The Neumann gap of a polyomino of 22 squares

· · · A · B ·
· · C D E F ·
· · G H I J K
· L M N O · ·
P Q R S T · ·
· U V · · · ·

With ∂ψ/∂n = 0 on the boundary of these 22 unit squares, the continuum −∇² has λ₁ = 0. Bound λ₂. Does the Payne–Weinberger bound for convex regions survive?

Bounds are rounded outwards (lower ones down, upper ones up). Widths come from the printed bounds.

Let m be the mean of ψ on a square. Over adjacent pairs, Σ(m − m′)² ≤ ∫|∇ψ|², and the variance within the squares is at most ∫|∇ψ|²/π². Adding the variances between and within them gives 1/λ₂ ≤ 1/a + 1/π², where a is the gap of the squares' graph Laplacian.

Dropping CG, EI, FJ, MN, NO, QR, RS, ST and UV leaves a tree. Join every pair of squares by its path. By Cauchy–Schwarz, 22/a is at most the largest total length of the paths through one link.

link | smaller side | sizes | each side's summed distances to it | total length
GH | GLMPQRUV | 8, 14 | 19, 28 | 8×14 + 14×19 + 8×28 = 602
GM | LMPQRUV | 7, 15 | 12, 42 | 7×15 + 15×12 + 7×42 = 579
DH | ABCDEF | 6, 16 | 8, 41 | 6×16 + 16×8 + 6×41 = 470
HI | IJKOT | 5, 17 | 6, 44 | 5×17 + 17×6 + 5×44 = 407
LM | LPQU | 4, 18 | 5, 60 | 4×18 + 18×5 + 4×60 = 402
LQ | PQU | 3, 19 | 2, 78 | 3×19 + 19×2 + 3×78 = 329
DE | BEF | 3, 19 | 3, 59 | 3×19 + 19×3 + 3×59 = 291
EF | BF | 2, 20 | 1, 78 | 2×20 + 20×1 + 2×78 = 216
MR | RV | 2, 20 | 1, 66 | 2×20 + 20×1 + 2×66 = 192
IJ | JK | 2, 20 | 1, 64 | 2×20 + 20×1 + 2×64 = 188
IO | OT | 2, 20 | 1, 64 | 2×20 + 20×1 + 2×64 = 188
HN | NS | 2, 20 | 1, 52 | 2×20 + 20×1 + 2×52 = 164
BF | B | 1, 21 | 0, 98 | 21 + 98 = 119
PQ | P | 1, 21 | 0, 98 | 21 + 98 = 119
QU | U | 1, 21 | 0, 98 | 21 + 98 = 119
RV | V | 1, 21 | 0, 86 | 21 + 86 = 107
JK | K | 1, 21 | 0, 84 | 21 + 84 = 105
OT | T | 1, 21 | 0, 84 | 21 + 84 = 105
NS | S | 1, 21 | 0, 72 | 21 + 72 = 93
AD | A | 1, 21 | 0, 64 | 21 + 64 = 85
CD | C | 1, 21 | 0, 64 | 21 + 64 = 85

So a ≥ 11/301 and λ₂ ≥ 0.0364. The full Laplacian has the diagonal (1, 1, 2, 4, 3, 3, 3, 4, 4, 3, 1, 2, 4, 4, 3, 1, 4, 4, 3, 2, 2, 2). With 0.175 taken off it, the pivots are 0.825, 0.825, 1.83, 2.06, 2.34, 1.19, 2.09, 2.35, 2.42, 1.02, −0.159, 1.83, 3.32, 4.31, 4.02, 0.825, 1.97, 2.78, 2.19, 1.17, 1.16, 0.0087. Only K's is negative, so a > 0.175 and λ₂ ≥ 0.171. From above, try a bilinear ψ with these corner values:

  ·   ·   · −12 −11 −24 −23   ·
  ·   ·  −5  −9 −12 −20 −22   ·
  ·   ·  −2  −4 −10 −16 −20 −23
  ·  16   9   2  −4 −10 −21 −23
 24  20  15   9   3   0   ·   ·
 24  22  20  15   6   3   ·   ·
  ·  23  21  21   ·   ·   ·   ·

Summed from A to V, ∫|∇ψ|² = (28 + 48 + 154 + 204 + 352 + 112 + 580 + 432 + 432 + 424 + 40 + 370 + 508 + 510 + 564 + 64 + 156 + 364 + 468 + 108 + 30 + 136)/6 = 1014, ∫ψ² = (4366 + 17844 + 976 + 2856 + 7744 + 13744 + 340 + 792 + 3816 + 10300 + 17050 + 8284 + 3010 + 480 + 552 + 18256 + 13416 + 8014 + 2682 + 378 + 16656 + 13402)/36 = 27493/6 and ∫ψ = −1/4. Without its mean, ψ gives λ₂ ≤ 0.222. On triangles of diameter h, Crouzeix–Raviart elements with Liu's correction, and conforming linear ones, give these lower and upper bounds:

h | edges | lower | upper | width/upper | time
1 | 146 | 0.187 | 0.222 | 16% | 20 ms
1/2 | 556 | 0.196 | 0.210 | 6.7% | 30 ms
1/4 | 2168 | 0.2000 | 0.2051 | 2.5% | 70 ms
1/8 | 8560 | 0.2014 | 0.2035 | 1.0% | 0.5 s (also bounding λ₃ to λ₆)

The farthest corners are 6 apart across and 5 in height. For a convex region, Payne and Weinberger would give λ₂ ≥ π²/61 ≥ 0.161. Here it happens to hold, since λ₂ ≥ 0.2014.